Bose–Bose mixture on the breathing pyrochlore lattice at filling 1/4 + 1/4

Each site of the infinite breathing pyrochlore lattice (up and down tetrahedra share corners) holds any number of bosons a and b, with n = n_a + n_b. A site has 3 up bonds and 3 down bonds.
H = −Σ_up K_ij − 2 Σ_down K_ij + Σ u_i, with K_ij = a_i†a_j + b_i†b_j + h.c. and u = 15n_a(n_a − 1) + 30n_b(n_b − 1) + 60n_a n_b.
Bound e, the lowest energy per site at mean density ⟨n_a⟩ = 1/4 and ⟨n_b⟩ = 1/4.

Bounds and percentage ranges are rounded outwards (lower ends down, upper ends up). Gaps and other percentages come from the printed numbers.

Anderson's bound writes H as a sum of overlapping cluster Hamiltonians h, each at least its lowest level. Single bonds need no chemical potential here. Each h conserves N = Σ n, so small N can be diagonalized (levels at or near the minimum are rounded down, to certified floors). For the tail of large N, h is bounded by a sum of one-site floors, since ±K_ij ≤ n_i + n_j, and minimizing over the composition gives u ≥ 15n² − 15n_a − 30n_b. Of the coefficients of n_a and n_b, the lower is used for n.
An up bond has h = −K₁₂ + (1/9)(u₁ + u₂). On |a, b⟩, |ab, 0⟩ (symmetrized) it is [0, −2; −2, 20/3]. For N = 0…4 the lowest levels, with their (N_a, N_b), are 0, −1.0001 (1, 0), −0.937 (2, 0), 1 (3, 0), 4.415 (4, 0). For whole n the floor is (5/3)n² − (13/3)n ≥ 3n − 8 on each end, so h ≥ 3N − 16, which is at least −1 from N = 5 on.
A down bond has 2 times the h of an up bond.
So e ≥ 3/2 × (−1.0001) + 3/2 × (−2.0002) ≥ −4.501.

Trial states bound e from above. The best Gutzwiller product of one-site states that was found without phase separation has probabilities P(0), P(1), … ≈ 0.510, 0.481, 0.009, <0.001, … with |⟨a⟩| = 0.42 and |⟨b⟩| = 0.41. From its unrounded amplitudes, on-site energy 0.4165 and hopping −3.0999 give e ≤ −2.683. Products of clusters of 2 sites, holding 1/3 of the down bonds, give −2.716. Those of 3 sites, holding 1/6 of the up bonds and 1/2 of the down bonds, give −2.746. Those of 4 sites, holding all the down bonds, give −2.830. Separating the species, each at density 1/2, in a cluster product, gives 1/2 × (−3.0532) + 1/2 × (−2.7529), or e ≤ −2.903.

In the table, a cluster's bonds first have equal weights within a class, each with its share of its ends. Then each u, n_a, n_b and bond gets its own weight. The chemical potential is optimized for every entry. Sectors up to the listed N are certified one by one, on symmetric states, which hold the lowest level by Perron–Frobenius. A 4-clique is four mutually bonded sites. Gaps from the reweighted bounds to −2.903 are relative to T = 3.33, the size of the hopping energy in the phase-separated state.
clusters | sites | N ≤ | states in the largest sector | e ≥ (equal) | e ≥ (reweighted) | gap | seconds
bonds | 2, 2 | 18 | 50 | −4.501 | −4.501 | 48% | 1
pairs of adjacent bonds of one class | 3, 3 | 8 | 117 | −3.646 | −3.612 | 21% | 0.9
triangles | 3, 3 | 8 | 42 | −3.568 | −3.568 | 20% | 0.3
4-cliques | 4, 4 | 10 | 168 | −3.488 | −3.488 | 18% | 0.9

For the 4-cliques, leaving the weights of n or of u unoptimized gives −3.488 or −3.488. With all weights free, also making equivalent sites agree on every P(n) up to n = 4 adds nothing visible. Thus −3.488 ≤ e ≤ −2.903, and the Gutzwiller bound is too high by 6.6% to 25% of T.

With the hopping scaled by s, using reweighted 4-cliques:
s | e ≥ | Gutzwiller e ≤
1/4 | −0.789 | −0.589
1/2 | −1.643 | −1.233
3/4 | −2.547 | −1.932
5/4 | −4.459 | −3.480
3/2 | −5.453 | −4.319
2 | −7.492 | −6.096
As e is concave in s, the true hopping energy at s = 1 is at least (−7.492 + 2.903)/1 = −4.589 and at most (−2.903 + 0.789)/0.75 < −2.818.